Random springs in a harmonic honeycomb bilayer: the zero-point energy

Atoms of mass 1 on the infinite honeycomb bilayer (one layer directly above the other) have one displacement x each. A site has 3 in-plane bonds and 1 interlayer bond. A bond costs ½K(x_i − x_j)², with K = 1 (in-plane) and 2 (interlayer). Independently, with probability 3/4, each bond has its stiffness multiplied by 9.
Bound the quantum ground-state energy per atom, e, with ħ = 1.

Bounds and ranges, including those in percent, are rounded outwards (lower ends down, upper ends up). Gaps and other percentages come from the printed bounds.

Let ξ = 1 or 9 be the factor on a bond's stiffness, so that ξ_k = ⟨ξᵏ⟩ = 7, 61, 547, 4921, 44287. With D the force-constant matrix in mass-weighted coordinates, e = ½ tr √D per atom. This is 1.0650 to 1.0652 if every ξ = 1, and 3.1952 to 3.1955 if every ξ = 9. It is jointly concave in the ξ's and, as a trace norm, jointly convex in their square roots. By Jensen's inequality, the uniform crystal with ξ = 7 gives e ≤ 2.819, and that with ξ = 25/4 = ⟨√ξ⟩² gives e ≥ 2.662. The latter is also the energy of two pure domains, up to rounding.

At most μ₀ = 1 mode per atom can have ω > 0. The moments μ_k = tr Dᵏ per atom are sums over closed walks on the springs. Staying on one has the weight K(1/m_i + 1/m_j), and stepping to another at the same atom ±K/m. Using one bond j times brings a factor ξ_j:
μ₁ = 5ξ₁ = 35
μ₂ = 14ξ₂ + 18ξ₁² = 1736
μ₃ = 44ξ₃ + 144ξ₁ξ₂ + 42ξ₁³ = 99962
μ₄ = 152ξ₄ + 576ξ₁ξ₃ + 270ξ₂² + 708ξ₁²ξ₂ + 72ξ₁⁴ = 6247250
μ₅ = 560ξ₅ + 2400ξ₁ξ₄ + 2100ξ₂ξ₃ + 3540ξ₁²ξ₃ + 3390ξ₁ξ₂² + 2220ξ₁³ξ₂ + 240ξ₁⁵ = 411208910

Now 2e sums ω over the modes, and μ_k sums ω²ᵏ. By Hölder's inequality, e ≤ ½√(μ₀μ₁) ≤ 2.9581 and e ≥ ½√(μ₁³/μ₂) ≥ 2.4848. Polynomials that are nonnegative for ω ≥ 0 and have no odd power beyond ω, summed over the modes, do better:
(ω − 4)²(ω − 8)²(ω² + 24ω + 176) = ω⁶ − 192ω⁴ + 19200ω² − 110592ω + 180224 ≥ 0, so 221184e ≤ 180224μ₀ + 19200μ₁ − 192μ₂ + μ₃, or e ≤ 2.7981.
ω(ω − 5)²(ω − 8)²(209ω³ + 5434ω² + 50441ω + 175760) = 209ω⁸ − 38802ω⁶ + 2673089ω⁴ − 102084800ω² + 281216000ω ≥ 0, so 562432000e ≥ 102084800μ₁ − 2673089μ₂ + 38802μ₃ − 209μ₄, or e ≥ 2.6768.

Such polynomials with n double roots need the moments up to μ_2n, and the best roots are Gauss nodes. The moments are exact, from an expansion in the fluctuations of ξ with the listed number of terms.
n | μ_2n/μ_(2n−1) | terms | e ≥ | e ≤ | gap/upper bound | seconds from n − 1 to n
2 | 62.5 | 112 | 2.678 | 2.798 | 4.3% | 0.002
3 | 68.2 | 845 | 2.728 | 2.775 | 1.7% | 0.004
4 | 71.4 | 6052 | 2.7449 | 2.7679 | 0.83% | 0.01
5 | 73.4 | 42132 | 2.7524 | 2.7653 | 0.47% | 0.1
6 | 74.9 | 288345 | 2.7560 | 2.7640 | 0.29% | 1
7 | 75.9 | 1949819 | 2.7581 | 2.7634 | 0.19% | 10
In all, 2.7581 ≤ e ≤ 2.7634.

The random mixture lies 3.5% to 3.8% above two pure domains. At other probabilities, with n = 6:
probability | μ₁ | μ₂ | e ≥ | e ≤ | excess over domains
0.1 | 9 | 184.32 | 1.3144 | 1.3303 | 2.8% to 4.1%
0.25 | 15 | 456 | 1.6870 | 1.7038 | 5.5% to 6.7%
0.5 | 25 | 1024 | 2.2572 | 2.2695 | 5.9% to 6.6%
0.9 | 41 | 2232.32 | 3.0238 | 3.0302 | 1.3% to 1.7%